Is there a gap in a qutrit chain with the moves 021 ↔ 022 and 200 ↔ 201?

Each site of an infinite chain has the states |0⟩, |1⟩, |2⟩, and H = Σhᵢ, where hᵢ acts on 3 consecutive sites as P₁ + P₂ + P₃, with orthogonal projectors on
P₁: |021⟩ − 3|022⟩
P₂: |200⟩ − |201⟩
P₃: the span of |012⟩, |111⟩, |112⟩
Bound Δ, the infimum of the positive spectrum over all finite defects and domain walls between zero-energy states.

All bounds are rounded outwards (lower ones down, upper ones up). The percentage width comes from the printed bounds.

Up to period 3, the repeating patterns on which no term acts are 0, 2, 01, 02, 12, 001, 011 and 122.

Upper bounds. H maps a finite defect in such patterns only to other shapes and positions of it, and any positive level among these is at least Δ. A search of thousands of defects for low levels gave these examples:
- …222 0 0202… and …222 01 2020… form a closed class, which stays in place. On it 2H = [[1,−1], [−1,3]]. Here the lowest level is (2 − √2)/2 ≤ 0.2929.
- …000 21 000…, …000 22 000…, …000 2201 000… and …000 2101 000… form a closed class, which stays in place. On it 10H = [[1,−3,0,0], [−3,14,−5,0], [0,−5,14,−3], [0,0,−3,1]]. Here there is 1 zero mode, and the next level is (10 − 3√10)/10 ≤ 0.05132.
- …000 210 0202…, …000 220 0202…, …000 2201 2020… and …000 2101 2020… form a closed class, which stays in place. On it 10H = [[1,−3,0,0], [−3,14,−5,0], [0,−5,24,−3], [0,0,−3,11]]. Here the lowest level is at most 0.0286856, a root of 10x³ − 40x² + 36x − 1.

On 4 sites, h₁+h₂ splits the strings on which it acts into connected classes:
0012 (and 12 more with this spectrum): 1
0021 0022 (and 10 more with this spectrum): [[1,−3], [−3,9]]/10, eigenvalues 0, 1
1111 (and 1 more with this spectrum): 2
2002 2012: [[1,−1], [−1,3]]/2, characteristic polynomial 2x² − 4x + 1, eigenvalues (2 − √2)/2, (2 + √2)/2

On 5 sites, h₁+h₂+h₃ has these classes:
00012 (and 43 more with this spectrum): 1
00021 00022 (and 37 more with this spectrum): [[1,−3], [−3,9]]/10, eigenvalues 0, 1
01111 (and 7 more with this spectrum): 2
01200 01201 (and 2 more with this spectrum): [[3,−1], [−1,3]]/2, eigenvalues 1, 2
02002 02012 (and 4 more with this spectrum): [[1,−1], [−1,3]]/2, characteristic polynomial 2x² − 4x + 1, eigenvalues (2 − √2)/2, (2 + √2)/2
02100 02101 02200 02201: [[1,0,−3,0], [0,1,0,−3], [−3,0,14,−5], [0,−3,−5,14]]/10, characteristic polynomial x(x − 1)(10x² − 20x + 1), eigenvalues 0, (10 − 3√10)/10, 1, (10 + 3√10)/10
02111 02211 (and 1 more with this spectrum): [[11,−3], [−3,9]]/10, characteristic polynomial 10x² − 20x + 9, eigenvalues (10 − √10)/10, (10 + √10)/10
11111 (and 1 more with this spectrum): 3
20021 20022 20121 20122: [[6,−3,−5,0], [−3,14,0,−5], [−5,0,15,0], [0,−5,0,15]]/10, characteristic polynomial (x − 1)(x − 2)(2x² − 4x + 1), eigenvalues (2 − √2)/2, 1, (2 + √2)/2, 2

Lower bounds. Let εₘ be the least nonzero level of m consecutive terms with open ends. Terms more than 2 apart commute, so their products are ≥ 0, and ‖h‖ ≤ 1. Squaring the block and adding its translates, as Knabe did, then gives Δ ≥ (mεₘ − 2²)/(m − 2), which no length below makes positive. More flexibly, a semidefinite program makes Σᵢⱼhᵢhⱼ/(m − |i − j|) − γΣhᵢ/m + Y⊗1 − 1⊗Y ≥ 0 on the block, where Y acts on the excited states of m − 1 terms, within each class of strings that they connect. Over all translates Y cancels and only distant products are missing, so H² ≥ γH and Δ ≥ γ.
m | largest matrix | εₘ ≥ | in the class of | unknowns in Y | γ | seconds
3 | 4 | 0.0513 | 02100 | 29 | fails (≈ −0.18) | 0.05
4 | 4 | 0.0286 | 021002 | 138 | fails (≈ −0.18) | 0.1
5 | 8 | 0.0286 | 0021002 | 563 | 0.0286854 | 3

What mattered at m = 5. Each version of that inequality is limited by a worst block state (uncertified), whose products at distance 0, 1, … add up to about the best γ, in units of its energy. With Y = 0 it has 11, 17, 33, 17, 22% of its energy on successive terms (averaged over degenerate states), whereas Y forces equal shares.
version | % of its energy in the leading parts of h | products by distance | γ
Y = 0 | P₁: 50, P₂: 50 | 1.000, ≈0, −1.581, ≈0, ≈0 | none
no products beyond distance 2 | P₂: 50, P₁: 32, P₃: 18 | 1.000, −0.274, −0.910 | none
full | P₂: 57, P₁: 34, P₃: 9 | 1.0000, −0.2290, −0.8737, 0.0948, 0.0367 | 0.0286854

So 0.0286854 ≤ Δ ≤ 0.0286856, a width of under 0.001% of the upper bound.